⁷⁰Se in the p3/2–f5/2–p1/2 shell model with a Gaussian force, spin 2

⁷⁰Se is modelled as six protons and eight neutrons outside an inert ⁵⁶Ni core, in the finite basis of the orbits 1p3/2, 0f5/2 and 1p1/2 at ε = 0, 0.8 and 1.1 MeV. They interact only through the force v exp(−r₁₂²/(0.6 b)²), for oscillator orbitals of length b, with v = −72, −48, −12 and 30 MeV in triplet-even, singlet-even, triplet-odd and singlet-odd states. Bound E, the lowest of the 7,812 levels with spin I = 2.

After allowing for any numerical error, bounds are rounded outwards (lower ones down, upper ones up). Gaps come from the printed numbers, and each set of other percentages is rounded to sum to 100%, counting any unlisted rest.

Diagonal elements of the interaction V, in MeV:
p3/2–p3/2, J = 0…3: −1.07, −0.84, −0.33, −1.24
p3/2–f5/2, J = 1…4: −1.51, −0.62, −0.38, −0.61 (T = 0) and −0.11, −0.15, −0.05, −0.40 (T = 1)
p3/2–p1/2, J = 1, 2: −1.57, −1.24 (T = 0) and −0.08, −0.58 (T = 1)
f5/2–f5/2, J = 0…5: −1.16, −0.76, −0.34, −0.55, −0.16, −1.18
f5/2–p1/2, J = 2, 3: −0.29, −0.94 (T = 0) and −0.37, −0.06 (T = 1)
p1/2–p1/2, J = 0, 1: −0.58, −0.96
Between J = 0 pairs in p3/2, f5/2, p1/2, V ≈ [−1.07, −0.44, −0.70; −0.44, −1.16, −0.33; −0.70, −0.33, −0.58].

Average over all determinants of protons (p3/2)⁴ (f5/2)², neutrons (p3/2)⁴ (f5/2)⁴. Pair counts times means of the unrounded V, isospin 0 then 1, are 10·(−1.1192) + 18·(−0.4538) for p3/2–p3/2, 12·(−0.6574) + 36·(−0.2087) for p3/2–f5/2 and (14/3)·(−0.9096) + (31/3)·(−0.2880) for f5/2–f5/2. With Σε = 4.8, this centroid, taken without regard to spin, is −37.18.

H is the sum over 91 pairs of V + (ε₁ + ε₂)/13, whose lowest eigenvalues, with their (J, T), are at least −2.417 (1, 0), −1.903 (1, 0), −1.873 (0, 1), −1.355 (3, 0), −1.304 (2, 0) and −1.233 (3, 0). So E ≥ 91·(−2.417) ≥ −219.95. By Yang's bound one pair state holds at most 14·12/(2·24) = 7/2 pairs, so filling the multiplets gives E ≥ (21/2)·(−2.417) + (21/2)·(−1.903) + (21/2)·(−1.873) + (49/2)·(−1.355) + (35/2)·(−1.304) + (35/2)·(−1.233) ≥ −142.63.

Minimizing ⟨H⟩ over two-body density matrices that obey necessary conditions gives a lower bound. Coupled to good angular momentum, the matrix has 63 entries, with ⟨I²⟩ = 6 (which fixes the spin only on average) and ⟨T²⟩ ≥ 2. D, Q and G require ⟨O†O⟩ ≥ 0 for O = aa, a†a† and a†a, and T1 and T2 require ⟨O†O + OO†⟩ ≥ 0 for a†a†a† and a†a†a, in blocks labelled by the rank and isospin of O. Where a row's optimum clearly violates a block not yet imposed, one is named. The last row gives up isospin averaging, to fix exactly Z = 6 valence protons.
conditions | blocks, largest size | E ≥ | gap | violated eigenvalue | time
D | 10, 5 | −141.39 | 989% | G(1, 0): −11 | 20 ms
DQ | 20, 5 | −86.15 | 412% | G(1, 0): −4.0 | 30 ms
DG | 22, 8 | −50.22 | 36% | Q(2, 0): −0.17 | 60 ms
DQG | 32, 8 | −49.51 | 29% | T2(3/2, 1/2): −0.15 | 60 ms
+T1 | 45, 22 | −48.73 | 21% | T2(1/2, 1/2): −0.061 | 0.1 s
+T2 | 60, 66 | −47.95 | 13% | – | 0.8 s
+sharp Z | 64, 130 | −47.52 | 8.0% | – | 20 s
From above, diagonalization (44,334 states, 4 s) gives −46.75. So −47.52 ≤ E ≤ −46.75 MeV, with the lower bound from the +sharp Z row, whose own certificate isn't printed. Gaps to that upper bound are shares of 9.57 MeV, the trial state's gain below the centroid.

In the trial state, the DQG certificate's squares make up its gap of 2.76 MeV (G 89%, Q 8%, D 3%). Of its 12 G blocks, these matter most. Listed, from unrounded values, are the lowest eigenvalue at the DQ optimum, the MeV lost if the block is dropped, its squares' value in the trial state, and the main transitions in its leading square.
block | eigenvalue | loss | value | transitions
(1, 1) | −1.67 | 2.6 | 0.89 | 29% f5/2→f5/2, 25% p3/2→p3/2, 22% p1/2→p3/2
(1, 0) | −4.00 | 1.1 | 0.08 | 61% p3/2→p3/2, 16% p1/2→p3/2, 12% f5/2→f5/2
(3, 0) | −2.72 | 1.1 | 0.53 | 71% f5/2→f5/2, 18% f5/2→p3/2, 10% f5/2→p1/2
(2, 0) | −3.29 | 0.81 | 0.20 | 47% f5/2→p1/2, 35% f5/2→p3/2, 9% p1/2→f5/2
(2, 1) | −0.81 | 0.20 | 0.19 | 39% p1/2→p3/2, 22% f5/2→p1/2, 15% f5/2→p3/2
(3, 1) | −0.66 | 0.13 | 0.36 | 47% f5/2→p1/2, 36% f5/2→f5/2, 10% f5/2→p3/2
(4, 0) | −1.59 | 0.040 | 0.19 | 85% f5/2→p3/2, 14% p3/2→f5/2
(0, 1) | −1.47 | 0.014 | 0.01 | 89% p3/2→p3/2, 6% f5/2→f5/2, 5% p1/2→p1/2

The orbits' occupations (uncertified), and the number of pairs in the fullest J = 0 isotriplet:
optimum | p3/2 | f5/2 | p1/2 | pairs
DQ | 5.06 | 6.94 | 2.00 | 29.44
DQG | 6.99 | 3.69 | 3.32 | 3.07
+T1 | 7.17 | 3.47 | 3.36 | 3.17
+T2 | 7.73 | 2.62 | 3.64 | 3.04
diagonalization | 7.92 | 2.22 | 3.86 | 2.97

With ⟨H⟩ ≤ −46.75 added, the last rung proves that the lowest state has, on average, 6.99 to 8.00 nucleons in p3/2, 1.99 to 3.78 in f5/2 and 2.84 to 4.00 in p1/2. So f5/2 holds at least 2.22 fewer than the 6 of simple filling.